Two qubits with XX coupling, and one mode with tilted coupling

With Pauli matrices X, Y, Z and an untruncated oscillator a, in units of a's quantum,
H = 0.5(Z₁ + Z₂) + X₁X₂ + a†a + (0.8(X₁ + X₂) + 0.4(Z₁ + Z₂))(a + a†).
Bound the ground energy E from below, by sums of squares and by constraints on the ground state's moments.

Bounds are rounded outwards (lower ones down, upper ones up). Gaps and percentages come from the printed numbers, unless stated otherwise.

H is real and commutes with the relabelling (2 → 1, 1 → 2). A Ritz state with up to 20 quanta gives E ≤ −3.135724, which is S ≈ 1.72 below the uncoupled level at −1.414. Dropping the square A†A with A = 0.8(X₁ + X₂) + 0.4(Z₁ + Z₂) + a leaves −1.6 + 0.5(Z₁ + Z₂) − 0.28X₁X₂ − 0.64(X₁Z₂ + Z₁X₂) − 0.32Z₁Z₂, so E ≥ −3.3835, a gap of 0.14 S.

Any other squares A†A may be dropped too, if what remains acts on the qubits alone. Letting A combine a, a† and qubit operators of the same symmetry gives −3.1499, closing 94% of that gap. Further terms in A, the best pair first, with the runners-up in brackets:
X₁X₂a and X₁X₂a†: −3.1391, 99% closed (in their place, the pair with Z₁Z₂a would reach about −3.1460 and that with Y₁Y₂a −3.1479).

Allowing every A that is linear in the oscillator is the same as minimizing ⟨H⟩ over moments of degree 2 with all ⟨A†A⟩ ≥ 0, and gives −3.135813. An eigenstate also has ⟨[H, O]⟩ = 0, which that optimum violates. Of the most violated cases, these four gain most, with shares from unrounded bounds:
[H, Z₁a] = −0.4 − 0.8iY₁ − 0.8Z₁X₂ − 0.4Z₁Z₂ − Z₁a − 2iY₁X₂a − 1.6i(Y₁a² + Y₁a†a) has the mean 0.0040. Imposed alone, it closes 7.4% of what is left.
[H, X₁Z₂a] = −0.4X₁ − 0.8Z₂ − 0.8iX₁Y₂ + 0.4iY₁Z₂ − 2iY₂a − X₁Z₂a + iY₁Z₂a − 1.6i(X₁Y₂a² + X₁Y₂a†a) + 0.8i(Y₁Z₂a² + Y₁Z₂a†a) has the mean −0.0034. Imposed alone, it closes 3.5% of what is left.
[H, X₁X₂a] = −0.8(X₁ + X₂) + 0.4i(X₁Y₂ + Y₁X₂) − X₁X₂a + i(X₁Y₂a + Y₁X₂a) + 0.8i(X₁Y₂a² + X₁Y₂a†a + Y₁X₂a² + Y₁X₂a†a) has the mean 0.0032. Imposed alone, it closes 2.1% of what is left.
[H, X₁a] = −0.8 + 0.4iY₁ − 0.8X₁X₂ − 0.4X₁Z₂ − X₁a + iY₁a + 0.8i(Y₁a² + Y₁a†a) has the mean −0.0017. Imposed alone, it closes 1.6% of what is left.
A ground state has ⟨O†[H, O]⟩ ≥ 0 as well, since O cannot lower its energy. One case limits the fourth moment:
O = a²: ⟨1.6(X₁a†²a + X₂a†²a) + 0.8(Z₁a†²a + Z₂a†²a) + 2a†²a²⟩ ≤ 0.

In the table O runs over the products whose commutator fits the degree, and ⟨Oᵢ†[H, Oⱼ]⟩ is a positive matrix. A row keeps the bound from a subset of its constraints if that came out higher.
constraints | moments | lower bound | gap/S | time
degree 2: squares | 33 | −3.135813 | 5.2e-5 | 10 ms
and [H, O] | 33 | −3.135768 | 2.6e-5 | 20 ms
and O†[H, O] | 33 | −3.135768 | 2.6e-5 | 50 ms
degree 4: squares alone | 80 | −3.135813 | 5.2e-5 | 40 ms
and O†[H, O] for O = a² | 80 | −3.135743 | 1.1e-5 | 40 ms
and [H, O] | 80 | −3.135735 | 6.4e-6 | 50 ms
and O†[H, O] | 80 | −3.135735* | 6.4e-6 | 0.1 s
*Proved, but the solver was too inaccurate to tell whether these constraints give more.
Squares of degree 4 alone gain nothing, as their quartic terms cannot cancel. The solver's residuals are bounded with the ground state's ‖aᵏψ‖ ≤ 2.4ᵏ, which follows from taking those powers for O.

With ⟨H⟩ held below the Ritz bound, the sixth row encloses these moments of the equal mixture of ground states:
moment | first row's optimum (uncertified) | proved
⟨Z₁⟩ | −0.705 | [−0.7053, −0.7052]
⟨X₁X₂⟩ | 0.441 | [0.4410, 0.4411]
⟨X₁a⟩ | −1.201 | [−1.2012, −1.2011]
⟨Z₁a⟩ | −1.151 | [−1.1511, −1.1509]
⟨a²⟩ | 2.842 | [2.8425, 2.8427]
⟨a†a⟩ | 2.813 | [2.8137, 2.8138]